A Delsarte–Yudin test of the axes through a regular simplex with 12 vertices as a ground state of (1 − r²)³ on ℝP¹⁰

N = 12 undirected axes in ℝ¹¹ act as classical particles. Two at an angle θ have the distance r = sin θ. The energy E sums (1 − r²)³ over all 66 pairs, and E₀ is its minimum. The candidate is the axes through the vectors in ℝ¹² with 1 entry 11 and 11 entries −1, normalized, in the hyperplane of zero sum.

Bounds are rounded outwards (lower ones down, upper ones up).

Each has squared length 132. Moving j of the positive entries, in C(1, j) C(11, j) ways, lowers the dot product by 144j, so the inner product of the unit vectors is 1 − (12/11)j. For axes these inner products are squared.

With t = cos²θ, a pair has f(t) = t³. The zonal polynomials of ℝP¹⁰ are P₁ = (11t − 1)/10, P₂ = (65t² − 26t + 1)/40, P₃ = (323t³ − 255t² + 45t − 1)/112, … Decimals are calculated from unrounded values, and then rounded.
t | partners n | f | P₁ | P₂ | P₃
1/121 | 11 | 1/1771561 | −1/11 | 289/14641 | −0.0057619
So E/N = ½ Σ n f = 1/322102. The candidate's structure factors S_k = 1 + Σ n P_k are S₁ = 0, S₂ = 1620/1331, S₃ = 0.93662, so it's a 1-design. Any configuration's S_k are sums of squares, and for h = Σ c_k P_k,
2E/N = 12c₀ − h(1) + Σ n (f − h) + Σ_(k≥1) c_k S_k.
A bound needs h ≤ f and c₁, c₂, … ≥ 0.

Equality needs h to touch f at the candidate's value of t, tangentially. That takes degree 1, which the design's strength covers. At t = 1/121, f = 1/1771561 and f′ = 3/14641, so the tangent is h = 31/1771561 + (30/161051) P₁. The slack f − h = (1/121)(t − 1/121)²(2 + 121t) is nonnegative on [0, 1).

Hence E₀/N ≥ (12c₀ − h(1))/2 = (12 × 31/1771561 − 361/1771561)/2. Both slack sums vanish exactly on the candidate, so it is a ground state, and 0.00000310460 ≤ E₀/N ≤ 0.00000310461. Newton's products have no negative coefficient on P₁, P₂, …, so the proof works for every f with nonnegative derivatives: the candidate is universally optimal in Cohn and Kumar's sense.